Free energy of the spin-½ XXZ model on the martini lattice at T = 10

The infinite martini lattice has sites A, B, C and D in each cell (x,y). The bonds are A–B, A–C, A–D(0,−1), B–C, B–D(−1,0), C–D and their translates, where a bare letter means cell 0. Each site has Pauli matrices X, Y, Z, and H is the sum of −XᵢXⱼ − YᵢYⱼ − 4 ZᵢZⱼ over bonds. Bound f = −T ln tr e^(−H/T) per site.

Bounds are rounded outwards (lower ones down, upper ones up). Gaps and their scale Δ come from the printed numbers, and Δ is rounded up.

Cover the lattice with copies of a tile of N sites. The product of their Gibbs states gives Nf ≤ −T ln tr e^(−H_tile/T) + ⟨cut bonds⟩ (Gibbs–Bogoliubov). For a lower bound, put bonds related by H's symmetries in one class, and divide each coupling in the tile by the share of its class that the tiles keep. H is then the mean of that tiling's symmetric images, and as f is concave in H, Nf is at least the scaled tile's free energy.

The tile 1 = A, 2 = B, 3 = C, 4 = D has these levels, with Sᶻ = ΣZᵢ/2.
Sᶻ = 0: on ↑↑↓↓, ↑↓↑↓, ↑↓↓↑, ↓↑↑↓, ↓↑↓↑, ↓↓↑↑, [0, −2, 0, −2, 0, 0; −2, 8, −2, −2, 0, 0; 0, −2, 8, 0, −2, −2; −2, −2, 0, 8, −2, 0; 0, 0, −2, −2, 8, −2; 0, 0, −2, 0, −2, 0] gives 2 − 2√3, 4 − 2√6, 2 + 2√3, 8, 4 + 2√6, 12
Sᶻ = ±1: on ↑↑↑↓, ↑↑↓↑, ↑↓↑↑, ↓↑↑↑, [−8, −2, 0, 0; −2, 8, −2, −2; 0, −2, 0, −2; 0, −2, −2, 0] gives −8.267, −2.699, 2, 8.965
Sᶻ = ±2: −16
With them unrounded, the trace is 2e^(8/5) + 2e^(0.83) + 2e^(0.27) + e^(0.15) + e^(0.09) + … ≈ 23.5425, and the cut bonds average zero, so f ≤ −7.8970. Scaling 3–4 by 3 makes the trace 2e^(12/5) + 2e^(1.03) + e^(0.85) + e^(0.83) + 2e^(3/5) + … ≈ 39.64, so f ≥ −9.1996.

These are the bounds from the most compact tiles found, with times that leave out that search.
N | bonds kept | f ≥ | f ≤ | time
4 | 4 of 6 | −9.1996 | −7.8970 | 0.02 s
8 | 9 of 12 | −8.8134 | −7.9999 | 0.03 s
12 | 15 of 18 | −8.5785 | −8.1031 | 2 s

Now order the sites by y, then x, then letter. Give each a shield, a few earlier sites, and let h be its bonds to earlier sites. By strong subadditivity, f is at least the mean over sites of ⟨h⟩ − T[S(site and shield) − S(shield)]. Each term alone is at least −T ln λmax(R), where R is e^(−h/T) traced over the site.
A has the earlier neighbour D(0,−1), and R = 2.176. Its shield then grows by D(−1,0), D(1,−1), D(2,−1), D(3,−1).
B has the earlier neighbours A, D(−1,0), and R has eigenvalues 2.000, 2.063, 2.699 (×2). Its shield then grows by D(1,−1), D(2,−1), D(3,−1).
C has the earlier neighbours B, A, and R has eigenvalues 2.000, 2.063, 2.699 (×2). Its shield then grows by D(1,−1), D(−1,0), D(2,−1).
D has the earlier neighbour C, and R = 2.176. Its shield then grows by D(1,−1), D(−1,0), D(2,−1), D(3,−1).
So −(5/2) ln(2.176 × 2.699 × 2.699 × 2.176) gives f ≥ −8.86. The Markov entropy decomposition instead minimizes that mean over density matrices that agree wherever their images under H's symmetries overlap, with shields grown to k sites. Its gap to the best tiling's f ≤ −8.1031 is given relative to Δ = 1.39, the most that the best lower bound lets f lie below −T ln 2.
k | unknown averages | f ≥ | gap/Δ | time
1 | 6 | −8.5582 | 33% | 0.2 s
2 | 10 | −8.3680 | 19% | 0.2 s
3 | 44 | −8.3241 | 16% | 0.2 s
4 | 191 | −8.3190 | 16% | 0.5 s
5 | 886 | −8.3182 | 15% | 3 s

These are some uncertified averages in the density matrices that attain those bounds, with a dash where none of them holds the sites.
average | k = 1 | k = 2 | k = 5
⟨XX⟩ on A, B | 0.044 | 0.053 | 0.054
⟨ZZ⟩ on A, B | 0.517 | 0.504 | 0.483
⟨XX⟩ on A, D(0,−1) | 0.047 | 0.044 | 0.059
⟨ZZ⟩ on A, D(0,−1) | 0.497 | 0.425 | 0.372
⟨ZZ⟩ on A, D(−1,0) | 0.930 | 0.302 | 0.186
⟨ZZ⟩ on D(0,−1), D(−1,0) | – | 0.409 | 0.074
⟨ZZ⟩ on C, D(1,−1) | – | 0.939 | 0.040

For comparison, the high-temperature series −T ln 2 − (27/2)T⁻¹ − (21/2)T⁻² + (285/4)T⁻³ is no bound. It is set beside the bounds on f here.
T | k = 4 ≥ | tiles ≤ | series
40 | −28.070 | −28.013 | −28.069
20 | −14.557 | −14.446 | −14.555
10 | −8.319 | −8.103 | −8.315
5 | −6.167 | −5.660 | −6.016
5/2 | −6.001 | −5.153 | −4.253